Weighted clusters for the transverse-field Ising ferromagnet on the triangle-decorated square-octagon lattice, J = (−1, −1, −1, −1), h = 2

Spins 1/2 with Pauli matrices X, Y, Z sit on the infinite square-octagon lattice with an extra site joined to both ends of every bond. Its 2D cell has ten sites (A1 to A4, B1 to B4, C1, C2), and A4(0,−1) is A4 shifted by (0,−1) cells. Each cell's 18 bonds form four symmetry classes:
class 1, J₁ = −1: A1–A2, A1–A3, A2–A4, A3–A4 (original bonds, making squares)
class 2, J₂ = −1: A1–B1, A1–B4, A2–B1, A2–B3, A3–B2, A3–B4, A4–B2, A4–B3 (making octagons)
class 3, J₃ = −1: A1–A4(0,−1), A2–A3(−1,0) (original bonds, making dimers)
class 4, J₄ = −1: A1–C1, A2–C2, A3–C2(1,0), A4–C1(0,1) (making three-site paths)
H = Σ J ZᵢZⱼ − h Σ Xᵢ counts each bond once, with h = 2. Bound the ground-state energy per site, e.

Bounds are rounded outwards (lower ones down, upper ones up). Gaps and percentages come from the printed numbers.

Let z₁, z₂, z₃, z₄ be the means of ⟨ZZ⟩ over each class and x(A), x(B), x(C) those of ⟨X⟩ over each letter's sites. Then e = −0.4 z₁ − 0.8 z₂ − 0.2 z₃ − 0.4 z₄ − 0.8 x(A) − 0.8 x(B) − 0.4 x(C). A site's X term anticommutes with its half of its bonds, of norm 3 at an A site, 1 at a B site and 1 at a C site. Their squares add, so e ≥ −(2/5)√(2² + 3²) − (2/5)√(2² + 1²) − (1/5)√(2² + 1²) ≥ −2.7839.

Any state bounds e from above. These repeat a unit along the given cell vectors, perhaps with commuting or disjoint gates on top, so that interval arithmetic can evaluate them on the infinite lattice.
optimized unit | repeated by | e ≤
ten unentangled spins | (1,0) (0,1) | −2.4520
ten spins with 18 commuting gates exp(−iθSᶻSᶻ), one a bond, in local axes | (1,0) (0,1) | −2.4609
one 11-site and one 9-site cluster | (1,0) (0,2) | −2.4596
two 10-site clusters joined by four 4-site gates | (1,1) (1,−1) | −2.4619

For Anderson's cluster bound, spread one cell's total couplings, −4 for z₁, −8 for z₂, −2 for z₃, −4 for z₄, −8 for x(A), −8 for x(B) and −4 for x(C), over the matching terms in a cluster, to make an operator W. Averaged over its symmetry copies, ⟨W⟩ = 10e in the ground state, so e ≥ λ/10 for its lowest eigenvalue λ. The weights can be tuned, and other terms added with weights that cancel over equivalent places, since neither changes that average. These are five of 36 clusters tried with tuned weights, each the best trade-off of bound and simplicity in its size range, except III, picked as a weaker contrast:
I, A1 with its six neighbours: A1, A4(0,−1), C1, A2, A3, B1, B4
II, A1 with its six neighbours and two further sites: A1, A4(0,−1), C1, A2, A3, B1, B4, A2(0,−1), A3(0,−1)
III, a class-1 bond with six of its nine neighbours and one further site: A1, A2, A3, A4, B2, C1, C2, A3(−1,0), A4(0,−1)
IV, C1 with its two neighbours and eight further sites: C1, A1, A4(0,−1), B1, B4, B2(0,−1), B3(0,−1), A2, A3, A2(0,−1), A3(0,−1)
V, C1 with its two neighbours and ten further sites: C1, A1, A4(0,−1), A2, A3, A2(0,−1), A3(0,−1), A4, A1(0,−1), B1, B4, B2(0,−1), B3(0,−1)

The table has certified lower bounds on e, with the number of free weights in brackets. The gap is from a row's best bound to the best trial state's energy, relative to that energy's magnitude, 2.4619.
cluster | sites | bonds by class | equal weights | tuned weights | added pair terms | added three-site terms | gap | seconds
I | 7 | 2+4+1+2 | −2.5199 | −2.4785 (4) | −2.4784 (8) | −2.4784 (12) | 0.67% | 0.2
II | 9 | 4+4+1+2 | −2.5524 | −2.4709 (6) | −2.4678 (21) | −2.4675 (86) | 0.23% | 2
III | 9 | 4+2+2+4 | −2.5102 | −2.4826 (5) | −2.4792 (17) | −2.4781 (67) | 0.66% | 1
IV | 11 | 4+8+1+2 | −2.5323 | −2.4672 (2) | −2.4670 (4) | −2.4669 (6) | 0.20% | 0.8
V | 13 | 8+8+1+2 | −2.5380 | −2.4657 (4) | −2.4637 (14) | not run | 0.073% | 7
On V, tuned weights close 95% of the gap from −2.5380 and added pair terms 2.6%.

Number the sites of II from 1 to 9. Each row's terms share its weight evenly.
for | terms | equal weight | mean in a ground state of that W | tuned weight
z₁ | 1–4, 1–5 | −2 | 0.775 | −3.2
z₁ | 2–8, 2–9 | −2 | 0.532 | −0.8
z₂ | 1–6, 1–7 | −4 | 0.625 | −5.7
z₂ | 4–6, 5–7 | −4 | 0.590 | −2.3
z₃ | 1–2 | −2 | 0.895 | −2
z₄ | 1–3 | −2 | 0.661 | −2.7
z₄ | 2–3 | −2 | 0.650 | −1.3
x(A) | 1 | −4/3 | 0.259 | −4.5
x(A) | 2 | −4/3 | 0.374 | −1.5
x(A) | 4, 5 | −8/3 | 0.592 | −1.8
x(A) | 8, 9 | −8/3 | 0.836 | −0.2
x(B) | 6, 7 | −8 | 0.756 | −8
x(C) | 3 | −4 | 0.734 | −4
Equal weights let x(A) be 0.259 on site 1 but 0.836 on the equivalent site 8. Tuning gives these two terms the weights −4.5 and −0.10, and both means become 0.457 in a mixture of the tuned W's lowest states. With these rounded weights, interval Cholesky factorization proves W ≥ −24.7097, so e ≥ −2.4710. The table's −2.4709 comes from a separate certificate, with the weights tuned to seven decimals.

That optimum still tells apart operators that the lattice makes equivalent. Added terms equalize the set below, the best of up to four tried, using one of the 15 further free weights.
added terms | mean beforehand | weight
Z₁Z₈, Z₁Z₉ | 0.763 | −1.59
Z₂Z₄, Z₂Z₅ | 0.788 | 1.59
The 13 earlier weights are now −4.56, 0.56, −6.11, −1.89, −2, −3.26, −0.74, −6.05, 0, −1.58, −0.37, −8, −4. With this rounding, W ≥ −24.6852, so e ≥ −2.4686, a gain of 0.0024. The table's −2.4678 comes from a separate certificate, with all 21 free weights tuned to seven decimals.

The best lower bound is the table's entry for V with added pair terms, whose certificate isn't printed. So −2.4637 ≤ e ≤ −2.4619. Quantum Monte Carlo on 1000 sites at temperature 1/10 gives an uncertified −2.4620 ± 0.0005.

Retuning cluster IV, without added terms, at other values of h gives these bounds, beside some of its uncertified means:
h | e ≥ | x(A) | x(B) | x(C)
0.5 | −1.8455 | 0.08 | 0.24 | 0.24
1 | −1.9776 | 0.18 | 0.46 | 0.46
1.5 | −2.1872 | 0.29 | 0.62 | 0.62
2.5 | −2.8173 | 0.63 | 0.86 | 0.86
3 | −3.2290 | 0.78 | 0.93 | 0.92
4 | −4.1465 | 0.91 | 0.97 | 0.97
Used as a trial state at another h, the original ground state has energy e + (−0.4 x(A) − 0.4 x(B) − 0.2 x(C))(h − 2), which can't be below that row's bound. Since e ≤ −2.4619, h = 2.5 gives 0.4 x(A) + 0.4 x(B) + 0.2 x(C) ≤ (−2.8173 + 2.4619)/(−0.5) ≤ 0.711 and h = 1.5 gives 0.4 x(A) + 0.4 x(B) + 0.2 x(C) ≥ (−2.1872 + 2.4619)/0.5 ≥ 0.549.